Critical couplings of the well 1/(1 + r²)^(3/2), from Birman–Schwinger traces

In the continuum in three dimensions, H = −∇² − g v(r) (ħ = 1, mass ½), with v(r) = 1/(1 + r²)^(3/2). Bound states with ℓ = 0 appear at couplings g₁ < g₂ < …. Bound the first two from the sums Tₙ = Σⱼ gⱼ⁻ⁿ, then repeat for ℓ = 1 and for ℓ = 2.

Bounds are rounded outwards (lower ones down, upper ones up). Percentages come from the printed numbers.

At zero energy the radial function is f, with f″ + 2f′/r = −g v f and f(0) = 1. It decays when the Jost function D(g) = f(∞) vanishes. Expanding f = Σ(−g)ⁿfₙ gives f₀ = 1 and fₙ₊₁(r) = ∫₀^r s v(s) [1 − s/r] fₙ(s) ds, and these nested integrals were enclosed with piecewise Taylor polynomials in 2.5 s. With D = Σ(−g)ⁿdₙ:

d₁ = ∫ r v dr = 1
d₂ ≈ 0.3068528, d₃ ≈ 0.04571796, d₄ ≈ 0.004030801, d₅ ≈ 0.0002351225, d₆ ≈ 9.750982×10⁻⁶

Decimals are shown rounded, and later steps use unrounded values. D is the determinant Π(1 − g/gⱼ) of a positive kernel, so T₁ = d₁, T₂ = d₁T₁ − 2d₂, and so on by Newton's identities:

T₂ ≈ 1.000000 − 0.6137056 ≈ 0.3862944
T₃ ≈ 0.38629436 − 0.30685282 + 0.13715387 ≈ 0.2165954
T₄ ≈ 0.2165954 − 0.1185355 + 0.04571796 − 0.01612320 ≈ 0.1276547
T₅ ≈ 0.07599714, T₆ ≈ 0.04534779

Positivity means Tₙ^(−1/n) < g₁ < Tₙ₋₁/Tₙ. By Bonferroni's inequalities, the first zero of D cut off at order n is a lower bound for odd n and an upper one for even n. A validated node count gives 1.6746516 < g₁ < 1.6746517, and brackets give each printed bound's relative error, from the middle of that interval.

n | Tₙ^(−1/n) | Tₙ₋₁/Tₙ | zero at order n
1 | 1.00 (40%) | none | 1.00 (40%)
2 | 1.608 (4.0%) | 2.59 (55%) | none
3 | 1.6651 (0.57%) | 1.79 (6.9%) | 1.595 (4.8%)
4 | 1.6729 (0.10%) | 1.697 (1.3%) | 1.685 (0.62%)
5 | 1.67432 (0.020%) | 1.6798 (0.31%) | 1.67394 (0.042%)
6 | 1.674585 (0.0040%) | 1.6759 (0.075%) | 1.674689 (0.0022%)

Four traces also define a 2×2 Ritz problem, (T₁ − gT₂)(T₃ − gT₄) = (T₂ − gT₃)², or g² − 18.33705g + 28.08692 = 0. Its roots G₁ ≈ 1.6869 and G₂ ≈ 16.6502 give g₁ ≤ 1.687, 1.8 times closer than T₃/T₄, and g₂ ≤ 16.66. Taking G₂⁻⁴ ≈ 0.0000130 out of T₄ raises that trace's bound from 1.672980 to g₁ ≥ 1.673022, which removes 2.5% of its error. Taking G₁⁻² ≈ 0.35142 out of T₂ gives g₂ ≥ 5.35, which is 21% below the node count's g₂ ≈ 6.7416.

For ℓ = 1, the kernel is [1 − (s/r)³]/3:
d₁ = ∫ r v dr/3 = 1/3 ≈ 0.3333333
d₂ ≈ 0.04672872, d₃ ≈ 0.003764669, d₄ ≈ 0.0001997831
T₂ ≈ 0.111111111 − 0.093457435 ≈ 0.01765368
T₃ ≈ 0.0058845586 − 0.0155762392 + 0.0112940079 ≈ 0.001602327
T₄ ≈ 0.0005341091 − 0.0008249336 + 0.0012548898 − 0.0007991324 ≈ 0.0001649329
Then g² − 77.53979g + 646.2656 = 0, so 8.82 ≤ g₁ ≤ 9.50 and, from T₃, 13.1 ≤ g₂ ≤ 68.1.

For ℓ = 2, the kernel is [1 − (s/r)⁵]/5:
d₁ = ∫ r v dr/5 = 1/5 = 0.2
d₂ ≈ 0.01803723, d₃ ≈ 0.0009864374, d₄ ≈ 0.00003707677
T₂ ≈ 0.040000000 − 0.036074461 ≈ 0.003925539
T₃ ≈ 0.0007851078 − 0.0036074461 + 0.0029593122 ≈ 0.0001369739
T₄ ≈ 0.000027394772 − 0.000070805850 + 0.000197287480 − 0.000148307076 ≈ 5.569326×10⁻⁶
Then g² − 185.8149g + 3865.145 = 0, so 20.58 ≤ g₁ ≤ 23.9 and, from T₄, 25.1 ≤ g₂ ≤ 162.

In these two cases node counts give g₁ ≈ 8.9689 and 21.474, and g₂ ≈ 18.303 and 35.057, so g₂/g₁ goes from 4.03 to 2.04 and 1.63. Bargmann's 1/T₁ now falls short of g₁ by 67% and 77%, and T₂^(−1/2) by 16% and 26%. Since 16.66 < 20.58, the second ℓ = 0 level binds before the first ℓ = 2 level.